Bounds on the magnetization curve of the spin-1 Heisenberg antiferromagnet on a modulated body-centred cubic lattice, J = (1, 3/4, 1, 1/4)

Spins 1 sit on an infinite body-centred cubic lattice with a periodic pattern of couplings. Its 3D cell has six sites (A1, A2, B1 to B4), and B1(−1,−1,0) is B1 shifted by (−1,−1,0) cells. Each cell's 24 bonds form four symmetry classes:
class 1, J₁ = 1: A1–B1, A1–B1(−1,−1,0), A1–B2, A1–B2(−1,1,0), A2–B3, A2–B3(−1,−1,0), A2–B4, A2–B4(−1,1,0) (making sheets)
class 2, J₂ = 3/4: B1–B3(1,0,0), B1–B3(0,1,0), B2–B4(0,0,−1), B2–B4(1,1,−1) (making chains)
class 3, J₃ = 1: A1–B1(−1,0,0), A1–B1(0,−1,0), A1–B2(−1,0,0), A1–B2(0,1,0), A2–B3(−1,0,0), A2–B3(0,−1,0), A2–B4(−1,0,0), A2–B4(0,1,0) (making sheets)
class 4, J₄ = 1/4: B1–B3, B1–B3(1,1,0), B2–B4(1,0,−1), B2–B4(0,1,−1) (making chains)
H = Σ J Sᵢ·Sⱼ − h Σ Sᶻᵢ counts each bond once, with ħ = 1. Bound the ground-state energy per site e at every h ≥ 0, and the field h* at which all spins become polarized.

Decimal bounds and ranges are rounded outwards (lower ends down, upper ends up). Gaps and the trial energy's size come from the rounded bounds.

Let c₁, c₂, c₃, c₄ be the mean of ⟨S·S⟩ over each class, and m that of ⟨Sᶻ⟩, which by site letter is m = (1/3)m(A) + (2/3)m(B). Then e = (4/3)c₁ + (1/2)c₂ + (4/3)c₃ + (1/6)c₄ − hm. A piece with total spin T has Tᶻ ≤ T, so any rising line under its levels, plotted against T, is an operator inequality in Tᶻ. Averaged over the piece's symmetry copies, it holds for these means in any state. S₁, S₂, … are a piece's spins as listed, and a sum of spins shares its letter with its quantum number.

The bond A1–B1 has levels −2, −1, 1 at T = 0, 1, 2, so c₁ ≥ max[−2, m(A) + m(B) − 2, 2m(A) + 2m(B) − 3].
The bond B1–B3(1,0,0) likewise gives c₂ ≥ max[−2, 2m(B) − 2, 4m(B) − 3].
The bond A1–B1(−1,0,0) likewise gives c₃ ≥ max[−2, m(A) + m(B) − 2, 2m(A) + 2m(B) − 3].
The bond B1–B3 likewise gives c₄ ≥ max[−2, 2m(B) − 2, 4m(B) − 3].
(a) On the complete bipartite graph of 2 + 4 sites {A1, A1(1,0,0), B1, B2, B1(0,−1,0), B2(0,1,0)}, K = S₁+S₂, L = S₃+S₄+S₅+S₆ and T = K+L give K·L = (1/2)T(T+1) − (1/2)L(L+1) − (1/2)K(K+1). Its lowest level for each T is −6, −8, −10, −7, −3, 2, 8 at T = 0, 1, 2, 3, 4, 5, 6, and Tᶻ averages to 2m(A) + 4m(B). So
  4c₁ + 4c₃ ≥ max[−10, 6m(A) + 12m(B) − 16, 8m(A) + 16m(B) − 19, 10m(A) + 20m(B) − 23, 12m(A) + 24m(B) − 28].
(b) On the complete bipartite graph of 2 + 3 sites {B1, B1(1,0,0), A1(1,0,0), B3(1,0,0), A1(1,1,0)}, K = S₁+S₂, L = S₃+S₄+S₅ and T = K+L give K·L = (1/2)T(T+1) − (1/2)L(L+1) − (1/2)K(K+1). Its lowest level for each T is −6, −8, −6, −3, 1, 6 at T = 0, 1, 2, 3, 4, 5, and Tᶻ averages to 2m(A) + 3m(B). So
  2c₁ + c₂ + 2c₃ + c₄ ≥ max[−8, 4m(A) + 6m(B) − 10, 6m(A) + 9m(B) − 12, 8m(A) + 12m(B) − 15, 10m(A) + 15m(B) − 19].
(c) On the eight-arm star {A1, B1, B2, B1(−1,0,0), B1(0,−1,0), B2(−1,0,0), B2(0,1,0), B1(−1,−1,0), B2(−1,1,0)}, K = S₂+…+S₉ and T = S₁+K give S₁·K = (1/2)T(T+1) − (1/2)K(K+1) − 1. Its lowest level for each T is −2, −3, −4, −5, −6, −7, −8, −9, −1, 8 at T = 0, 1, 2, 3, 4, 5, 6, 7, 8, 9, and Tᶻ averages to m(A) + 8m(B). So
  4c₁ + 4c₃ ≥ max[−9, 8m(A) + 64m(B) − 65, 9m(A) + 72m(B) − 73].
(d) On the six-arm star {B1, A1, A1(1,0,0), A1(0,1,0), B3(1,0,0), B3(0,1,0), A1(1,1,0)}, K = S₂+…+S₇ and T = S₁+K give S₁·K = (1/2)T(T+1) − (1/2)K(K+1) − 1. Its lowest level for each T is −2, −3, −4, −5, −6, −7, −1, 6 at T = 0, 1, 2, 3, 4, 5, 6, 7, and Tᶻ averages to 4m(A) + 3m(B). So
  2c₁ + 2c₂ + 2c₃ ≥ max[−7, 24m(A) + 18m(B) − 37, 28m(A) + 21m(B) − 43].

Minimizing e under these, with c₁ ≤ 1, c₂ ≤ 1, c₃ ≤ 1, c₄ ≤ 1, |m(A)| ≤ 1 and |m(B)| ≤ 1, gives a broken line:
h | optimal c₁, c₂, c₃, c₄ | optimal m(A), m(B) | e ≥
0 to 1 | −13/16, −5/4, −23/16, −2 | 9/16, 0 | −95/24 − (3/16)h
1 to 2 | −13/16, −5/4, −23/16, −5/4 | 3/16, 3/8 | −23/6 − (5/16)h
2 to 23/4 | −25/24, −5/4, −29/24, −1/3 | 5/12, 3/8 | −265/72 − (7/18)h
23/4 to 57/8 | −23/22, −14/11, −13/11, −3/11 | 5/11, 4/11 | −241/66 − (13/33)h
57/8 to 61/8 | −17/16, −11/8, −17/16, 3/16 | 5/8, 5/16 | −335/96 − (5/12)h
61/8 to 125/16 | −1, −4/3, −1, 1/3 | 2/3, 1/3 | −59/18 − (4/9)h
125/16 to 37/4 | −7/8, −9/8, −7/8, 5/16 | 5/8, 7/16 | −91/32 − (1/2)h
37/4 to 41/4 | −3/4, −1, −3/4, 1/4 | 5/8, 1/2 | −59/24 − (13/24)h
41/4 to 11 | −7/12, −2/3, −7/12, 0 | 5/8, 7/12 | −17/9 − (43/72)h
11 to 49/4 | −3/8, −1/4, −3/8, 0 | 5/8, 11/16 | −9/8 − (2/3)h
49/4 to 13 | −1/6, 0, −1/6, 0 | 2/3, 3/4 | −4/9 − (13/18)h
13 to 14 | 1/4, 1/2, 1/4, 1/2 | 3/4, 7/8 | 1 − (5/6)h
above 14 | 1, 1, 1, 1 | 1, 1 | 10/3 − h
As e is concave in h, and its slope is at least −1, only the corners need proof, each by a positive combination of the inequalities. For example:
  h = 0: e = (1/6)c₄ + (5/6)(c₁ + c₃) + (1/2)(c₁ + c₂ + c₃) ≥ −1/3 − 15/8 − 7/4 = −95/24
  h = 125/16: e = (1/24)(c₁ − 2m(A) − 2m(B)) + (1/3)(c₂ − 2m(B)) + (1/24)(c₃ − 2m(A) − 2m(B)) + (23/48)(2c₁ + 2c₃ − 3m(A) − 6m(B)) + (1/6)(2c₁ + c₂ + 2c₃ + c₄ − 6m(A) − 9m(B)) ≥ −1/8 − 2/3 − 1/8 − 23/6 − 2 = −27/4
  h = 14: e = (2/3)(c₁ − 2m(A) − 2m(B)) + (1/2)(c₂ − 4m(B)) + (2/3)(c₃ − 2m(A) − 2m(B)) + (1/6)(c₄ − 4m(B)) + (2/3)(c₁ + c₃ − 3m(A) − 6m(B)) ≥ −2 − 3/2 − 2 − 1/2 − 14/3 = −32/3

Trial states give upper bounds. In the cone state the spins have azimuth 0° at A1, 180° at A2, 180° at B1, 180° at B2, 0° at B3, 0° at B4 in every cell, and one polar angle θ. So e ≤ −(10/3) sin²θ + (10/3) cos²θ − h cos θ, which is least at cos θ = (3/40)h, up to 1.
State 1 has A1, B3 and B4 down and the rest up: c₁ = −1, c₂ = −1, c₃ = −1, c₄ = −1 and m = 0, so e ≤ −10/3.
State 2 has all spins up: c₁ = 1, c₂ = 1, c₃ = 1, c₄ = 1 and m = 1, so e ≤ 10/3 − h.

The pieces are added one at a time below. Gaps are relative to 3.333, the size of the trial energy at h = 0. The last column is what the inequalities allow once e is at most the trial energy, before that is rounded.
h | e ≥ from bonds | with (a) | with (b) | with (c) | with (d) | e ≤ | gap | m over its saturated value
0 | −6.667 | −4.667 | −4.500 | −4.250 | −3.959 | −3.333 (state 1) | 19% | ≤ 0.44
2 | −6.667 | −5.167 | −4.834 | −4.584 | −4.459 | −3.483 (cone) | 29% | ≤ 0.55
4 | −6.667 | −5.667 | −5.417 | −5.257 | −5.237 | −3.933 (cone) | 39% | ≤ 0.65
6 | −7.000 | −6.334 | −6.084 | −6.035 | −6.016 | −4.683 (cone) | 40% | 0.12 to 0.74
8 | −7.334 | −7.112 | −6.844 | −6.844 | −6.844 | −5.733 (cone) | 33% | 0.22 to 0.82
10 | −8.667 | −8.084 | −7.875 | −7.875 | −7.875 | −7.083 (cone) | 24% | 0.32 to 0.90
12 | −10.000 | −9.167 | −9.125 | −9.125 | −9.125 | −8.733 (cone) | 12% | 0.47 to 0.97

Above h = 14 the lower bound equals the polarized state's energy, so h* ≤ 14. The cone is lower than that state up to h = 40/3. Small tilts εu, with u = −3, 3, 2, 2, −2, −2 on A1, A2, B1, B2, B3, B4, do better. As Σ(uᵢ − uⱼ)² is 200, 64, 200 and 64 by class, they change a cell's energy by ε²/2 times hΣSᵢuᵢ² − ΣJSᵢSⱼ(uᵢ − uⱼ)² = 34h − 464, which is negative for h < 232/17. So 13.647 ≤ h* ≤ 14.000.